Barta's bound for the XXZ model on a 14-site fragment of the face-centred cubic lattice

For 14 spins 1/2, H = Σ (−SᵢˣSⱼˣ − SᵢʸSⱼʸ + 0.5 SᵢᶻSⱼᶻ) over 25 bonds: 1–2, 1–3, 2–4, 2–5, 2–7, 3–5, 3–6, 4–5, 4–9, 5–7, 5–9, 5–10, 6–8, 6–10, 6–11, 7–9, 8–10, 8–13, 9–12, 10–11, 10–12, 10–13, 11–13, 12–14, 13–14. Bound the lowest energy E with total Sᶻ = 0, and the step from E to the lowest energy with Sᶻ = 1.

Bounds are rounded outwards (lower ones down, upper ones up) unless marked “about”, and the stars' minima are rounded down. Errors and the step's range come from the printed bounds.

Every exchange element is −1/2, though the graph has odd loops, so E ≥ min Hψ/ψ for any ψ > 0 on the 3432 configurations with 7 spins down. If a counts antiparallel bonds, ψ = 1 has Hψ/ψ = 3.125 − 0.75a. As a is at most 21 and averages 25×2×7×7/(14×13) = 175/13, −12.625 ≤ E ≤ −6.971.

Take ψ = tᵃ with t = 1.19. Exchanging an antiparallel bond's spins adds −½t^(the change in a) to the diagonal energy. The worst configuration at each a:
a | configurations | down spins of the worst | Hψ/ψ
21 | 2 | {1,4,5,6,7,12,13} | −2.125 − ½(t⁻² + 12t⁻³ + 6t⁻⁴ + 2t⁻⁵) ≥ −7.954
19 | 14 | {1,4,6,7,10,12,13} | −1.625 − ½(t² + 8t⁻¹ + 2t⁻² + 8t⁻³) ≥ −8.775
18 | 96 | {2,3,4,6,7,12,13} | −1.375 − ½(3 + 9t⁻¹ + t⁻² + 4t⁻³ + t⁻⁴) ≥ −8.446
17 | 198 | {1,4,7,8,10,11,12} | −1.125 − ½(t² + 2t + 2 + 7t⁻¹ + t⁻² + 4t⁻³) ≥ −8.505
16 | 260 | {1,4,6,7,8,10,12} | −0.875 − ½(t³ + 2t² + 4t + 4t⁻¹ + t⁻² + 4t⁻³) ≥ −8.735
15 | 448 | {2,3,4,5,10,12,13} | −0.625 − ½(t³ + 2t² + 5t + 1 + 5t⁻¹ + t⁻²) ≥ −8.813
14 | 696 | {1,4,6,8,9,11,12} | −0.375 − ½(t⁴ + 2t³ + 5t + 2 + 4t⁻¹) ≥ −8.719
13 | 654 | {1,2,4,6,8,10,12} | −0.125 − ½(2t³ + 3t² + 8t) ≥ −8.695
12 | 492 | {1,3,4,6,8,9,12} | 0.125 − ½(4t³ + 3t² + 5t) ≥ −8.345
11 | 316 | {3,4,5,6,9,10,12} | 0.375 − ½(2t⁴ + 5t³ + 4t) ≥ −8.224
10 | 108 | {3…9} | 0.625 − ½(t⁵ + t⁴ + 3t³ + 2t² + 3t) ≥ −7.300
9 | 78 | {2,4,5,7,8,9,13} | 0.875 − ½(2t⁵ + 2t⁴ + t³ + 2t + 2) ≥ −6.550
8 | 40 | {1,3,6,8,10,11,12} | 1.125 − ½(t⁶ + t⁵ + t⁴ + t³ + t² + 3t) ≥ −5.827
7 | 20 | {1,6,8,10,11,12,13} | 1.375 − ½(t¹⁰ + 2t³ + 2t² + 2t⁻¹) ≥ −5.414
6 | 4 | {2,3,4,5,7,9,12} | 1.625 − ½(t⁸ + 2t³ + t² + t + t⁻¹) ≥ −3.795
5 | 4 | {1,3,6,8,10,11,13} | 1.875 − ½(t⁶ + 2t⁵ + 2t⁴) ≥ −3.937
3 | 2 | {1…5,7,9} | 2.375 − ½(t¹⁰ + 2t⁵) ≥ −2.859
So E ≥ −8.813. Raising t worsens the row a = 15, and lowering it a = 19. Numerically, those values of a hold 18% and 2.9% of the true state's weight.

For comparison, a star of d bonds with Sᶻ = m has its lowest level at −Δ/4 − ½√((d+1)²/4 + (Δ² − 1)m²) if |m| ≤ (d − 1)/2, where Δ = 0.5 is the zz coupling. Its polarized states, at Δd/4, lie higher. H is half the sum of the stars of 2, 3, 4 and 6 bonds around every site, with the minima −0.125 − ½√(1.5² − 0.75×0.5²), −0.125 − 4/4, −0.125 − ½√(2.5² − 0.75×0.5²) and −0.125 − ½√(3.5² − 0.75×0.5²), so E ≥ ½(−2×0.844 − 6×1.125 − 4×1.357 − 2×1.862) = −8.795.

The eigenvector certifies −7.89768 ≤ E ≤ −7.89767. Barta's and Rayleigh's bounds, each optimized, with parameters counted after symmetry and errors relative to that upper end:
  tᵃ (1 parameter): −8.800 (11%) and −7.737 (2.0%)
  a factor per bond (10 parameters): −8.408 (6.5%) and −7.797 (1.3%)
  + pairs at distance 2 (23 parameters, 0.1 s): −8.151 (3.2%) and −7.885 (0.16%)
  + all pairs (31 parameters, 0.2 s): −8.062 (2.1%) and −7.8936 (0.052%)
Rayleigh's best t is about 1.236, and at its unrounded value Barta's bound is about −9.3.

With 6 spins down, such functions give [−7.943, −7.6907]. So by them alone the step lies between −7.943 + 7.8936 = −0.0494 and −7.6907 + 8.062 = 0.3713, which doesn't even show its sign. That sector's eigenvector certifies [−7.69931, −7.69930], and the two eigenvectors narrow the difference to [0.19836, 0.19838].